13 repelling beads joined by 22 springs

Classical beads a to m move in three dimensions. Each of the springs ab, aj, am, bc, be, bg, cd, ci, de, dj, ef, el, fg, fi, fk, gh, gm, hi, hj, jk, kl, lm has the energy r²/2, and each of the 78 pairs of beads adds 1/r, r being their distance. Springs can cross. Enclose the lowest energy E₀.

Bounds are rounded outwards (lower ones down, upper ones up), the best c down, and energies in other dimensions up. Unless stated otherwise, gaps come from the printed bounds.

For any w > 0, 1/r ≥ m(w) − wr²/2 with m = (3/2)w^(1/3), and equality at w = 1/r³. Giving each pair a weight w leaves Σ m(w) plus a quadratic form in the positions, with the matrix Ω = L − L(w), where L is the springs' graph Laplacian and L(w) that of the weights. So Ω ⪰ 0 proves E₀ ≥ Σ m(w).

Equal weights. The degrees are 3, 4, 3, 3, 4, 4, 4, 3, 3, 4, 3, 3, 3, and det(λ − L) = λ(λ − 3)²(λ² − 8λ + 9)(λ² − 8λ + 13)(λ³ − 11λ² + 37λ − 37)². Its lowest nonzero root, 1.3542, must cover the eigenvalue 13w of L(w), so w = 0.1041 (rounded down) and E₀ ≥ 55.03.

Paths. There are 22, 44, 12 pairs at graph distances D = 1, 2, 3. Try w = c/D³. By Cauchy–Schwarz a pair's r² is at most D times the sum of r² along a shortest path, so it loads each spring there by c/D², shared equally among such paths. The loads, divided by c, are
aj dj hj jk: 1 + 5/4 + (3/2)/9 = 2.4167
bc el fi gm: 1 + 4/4 + (9/4)/9 = 2.25
ab be bg de ef fg fk gh: 1 + 4/4 + (7/4)/9 = 2.1944
ci lm: 1 + 4/4 + 1/9 = 2.1111
am cd hi kl: 1 + 3/4 + (5/4)/9 = 1.8889
Loads up to 1 keep Ω ⪰ 0, so c ≈ 0.4138. The unrounded c gives m ≈ 1.1178, 0.5589, 0.3726 and E₀ ≥ 53.65. Testing Ω directly allows c = 0.5749, for 59.86.

Free weights. E is convex in the Gram matrix of the beads, so its minimum in 12 dimensions is easy to find, and its unrounded distances give the best w, here rounded down.
pairs | D | r | w | m | r in 3D
ab de fk gh | 1 | 1.380 | 0.38 | 1.0865 | 1.15
aj dj hj jk | 1 | 1.472 | 0.313 | 1.0184 | 1.51
am cd hi kl | 1 | 1.274 | 0.483 | 1.1769 | 1.19
bc el fi gm | 1 | 1.430 | 0.341 | 1.0480 | 1.48
be bg ef fg | 1 | 1.360 | 0.397 | 1.1024 | 1.60
ci lm | 1 | 1.369 | 0.39 | 1.0959 | 1.41
ac dl hm ik | 2 | 2.510 | 0.0632 | 0.5975 | 2.62
ad ah dk hk | 2 | 2.175 | 0.0972 | 0.6897 | 2.44
ae bh df gk | 2 | 1.996 | 0.125 | 0.7500 | 1.95
ag bd ek fh | 2 | 1.650 | 0.222 | 0.9083 | 1.53
ak dh | 2 | 2.265 | 0.086 | 0.6621 | 2.52
al ch di km | 2 | 2.020 | 0.121 | 0.7419 | 2.00
bf eg | 2 | 1.850 | 0.157 | 0.8092 | 2.14
bi cf em gl | 2 | 2.030 | 0.119 | 0.7378 | 2.18
bj ej fj gj | 2 | 1.808 | 0.169 | 0.8293 | 1.10
bl cg ei fm | 2 | 2.219 | 0.0915 | 0.6759 | 2.44
bm ce fl gi | 2 | 1.864 | 0.154 | 0.8040 | 2.09
cj ij jl jm | 2 | 2.101 | 0.107 | 0.7121 | 1.76
af bk dg eh | 3 | 2.429 | 0.0697 | 0.6173 | 2.56
ai ck dm hl | 3 | 2.862 | 0.0426 | 0.5239 | 3.05
cl cm il im | 3 | 3.139 | 0.0323 | 0.4777 | 3.38
Ω has the diagonal 0.9, 1.378, 1.023, 0.9, 1.378, 1.378, 1.378, 0.9, 1.023, 1.644, 0.9, 1.023, 1.023, and exact elimination finds only the positive pivots 0.900, 0.951, 0.620, 0.619, 0.479, 1.04, 0.736, 0.284, 0.005, 0.02, 0.01, 0.01. So E₀ ≥ 63.12. Weights of 14 digits (0.02 s) give 63.16, and with the best of 150 descents in 3D,
63.16 ≤ E₀ ≤ 64.55.

Relative to the upper bound, the gap is 15% with equal weights, 17% with paths, 7.3% with the best c and 2.2% with free weights. The relaxed optimum spans 4 dimensions (numerically), with Σx² = 11.2, 5.21, 5.21, 3.20 along its principal axes. The trial has Σx² = 13.5, 6.47, 6.47. Of the gap, from unrounded values, 3.8% is the quadratic form Ω, and the tangents lose 96.2%, led by the rows of bj (52.5%), ab (9.8%) and be (8.9%). The best energies found in 1D (98.50) and in 2D (68.29) obey the same bound.